Delsarte–Yudin bounds for 34 particles on a circle with the flat-topped repulsion exp(−(r/0.6)⁸)

N = 34 classical particles lie on the unit circle in ℝ², and r is the chord between two. The energy E sums exp(−(r/0.6)⁸) over all 561 pairs, and E₀ is its minimum. Particles may coincide.

Bounds are rounded outwards (lower ones down, upper ones up). Gaps and the slack on the trial come from the printed bounds, and shares of the slack are rounded so that they add up.

Write exp(−(r/0.6)⁸) as f(t), with t = x·y = 1 − r²/2. For a pair at the angle θ put P_k(t) = cos kθ. By the addition theorem, each structure factor S_k = 1 + (1/17) Σ_pairs P_k(t) is a sum of squares. For h = Σ c_k P_k,
E = 578 c₀ − 17 h(1) + Σ_pairs (f − h) + 17 Σ_(k≥1) c_k S_k,
so E₀ ≥ 578 c₀ − 17 h(1) if h ≤ f and c₁, c₂, … ≥ 0. Numerically f = 0.183 + 0.344 P₁ + 0.286 P₂ + 0.203 P₃ + 0.112 P₄ + 0.0306 P₅ − 0.0283 P₆ − 0.0588 P₇ − 0.0623 P₈ + … The negative P₆ term rules out h = f.

Linear programs find h, and interval arithmetic proves h ≤ f. The dual optimum (uncertified) gives a particle w partners at each contact point t, and its first negative S_k shows the least degree worth trying next. Up to degree 2 nothing beats h = 0 noticeably.
degree | t (w) with w ≥ 0.01 | f(t) | lower bound | next S_k ≤ −0.002 (k ≤ 34) | seconds
3 | −0.712 (16.8), 0.68 (16.2) | <10⁻¹², 5×10⁻⁵ | 0.01 | S₄ = −32 | 0.06
4 | −1 (6.7), −0.328 (13.3), 0.762 (12.2), 1 (0.78) | <10⁻¹², <10⁻¹², 0.047, 1 | 22.9 | S₅ = −29 | 0.05
5 | −0.876 (10.9), −0.073 (10.6), 0.755 (9.2), 1 (2.4) | <10⁻¹², <10⁻¹², 0.032, 1 | 45.0 | S₆ = −21 | 0.05
7 | −0.948 (7), −0.55 (7.4), 0.117 (7.7), 0.744 (7.9), 1 (3) | <10⁻¹², <10⁻¹², <10⁻¹², 0.017, 1 | 52.69 | S₁₀ = −8.6 | 0.05
10 | −1 (2.1), −0.909 (5.5), −0.528 (7), 0.121 (7.6), 0.744 (7.9), 1 (3) | <10⁻¹², <10⁻¹², <10⁻¹², <10⁻¹², 0.017, 1 | 52.73 | S₁₁ = −8.3 | 0.06
14 | −1 (1.7), …, 0.087 (6.6), 0.305 (1.2), 0.745 (7.8), 1 (3) | <10⁻¹², …, <10⁻¹², <10⁻¹², 0.018, 1 | 52.97 | S₁₅ = −8.3 | 0.08
34 | −0.995 (0.73), …, 0.465 (0.27), 0.606 (0.13), 0.744 (7.7), 1 (3) | <10⁻¹², …, <10⁻¹², 1×10⁻¹⁰, 0.017, 1 | 53.14 | – | 0.2

The best of 300 descents puts the particles on 9 sites, to within r = 0.02: 7 sites holding 4 and 2 sites holding 3. Pairs of sites lie at t = −0.948 (×3), −0.944 (×2), −0.933 (×2), −0.929 (×2), −0.516 (×4), −0.505 (×2), −0.479 (×2), −0.467 (×1), 0.161 (×5), 0.174 (×2), 0.203 (×2), 0.762 (×6), 0.770 (×2), 0.781 (×1). Its S_k start 0.075, 0.053, 0.026, 0.0046, 0.0022, 0.034, 0.13, 0.52. Its verified energy gives 53.14 ≤ E₀ ≤ 55.24. Random positions average 102.39, so the correlation energy (the amount that the upper bound saves) is 47.15. Relative to the correlation energy, the gap is 117% at degree 3, 69% at 4, 22% at 5, 5.4% at 7, 5.3% at 10, 4.8% at 14 and 4.5% at 34.

A short certificate is exactly
h = 0.12045 + 0.237 P₁ + 0.2178 P₂ + 0.1799 P₃ + 0.1286 P₄ + 0.0754 P₅ + 0.0327 P₆ + 0.008 P₇,
with h ≤ f proved on 21 subintervals. It has h(1) = 0.99985 against f(1) = 1, so E₀ ≥ 52.62. Its slack on the trial is 2.62. From unrounded values, the S_k supply 24.1% of that, including S₁ (11.6%), S₂ (7.6%) and S₃ (3.0%). The table shares out the rest, assigning the trial's pairs to the nearest local minimum of f − h.
t | P₁, P₂, P₃, P₄, P₅, P₆, P₇ | f | h | pairs | share of slack
−0.948 | −0.948, 0.797, −0.564, 0.272, 0.049, −0.364, 0.642 | <10⁻¹² | −0.00015 | 128 | 0.8%
−0.554 | −0.554, −0.386, 0.982, −0.702, −0.204, 0.928, −0.824 | <10⁻¹² | −0.00021 | 128 | 1.8%
0.118 | 0.118, −0.972, −0.347, 0.89, 0.558, −0.759, −0.737 | <10⁻¹² | −0.00001 | 128 | 3.1%
0.744 | 0.744, 0.107, −0.585, −0.977, −0.869, −0.316, 0.399 | 0.01672 | 0.01657 | 129 | 69.9%
1 | 1, 1, 1, 1, 1, 1, 1 | 1.00000 | 0.99985 | 48 | 0.3%

The same h gives E₀ ≥ 0.060225N² − 0.499925N for every N.
N | lower | trial's sites × occupancy | upper
32 | 45.67 | 1×5 + 6×4 + 1×3 | 49.12
33 | 49.08 | 1×5 + 7×4 | 52.13
34 | 52.62 | 7×4 + 2×3 | 55.24
35 | 56.27 | 1×5 + 6×4 + 2×3 | 59.61
36 | 60.05 | 4×5 + 4×4 | 64.15

Must particles come close? If all pairs have r ≥ r₀, h ≤ f is only needed there, and degree 34 gives E ≥ 53.46 for r₀ = 0.02 and E ≥ 55.27 for r₀ = 0.05. The last exceeds the upper bound, so every ground state has a pair with r < 0.05.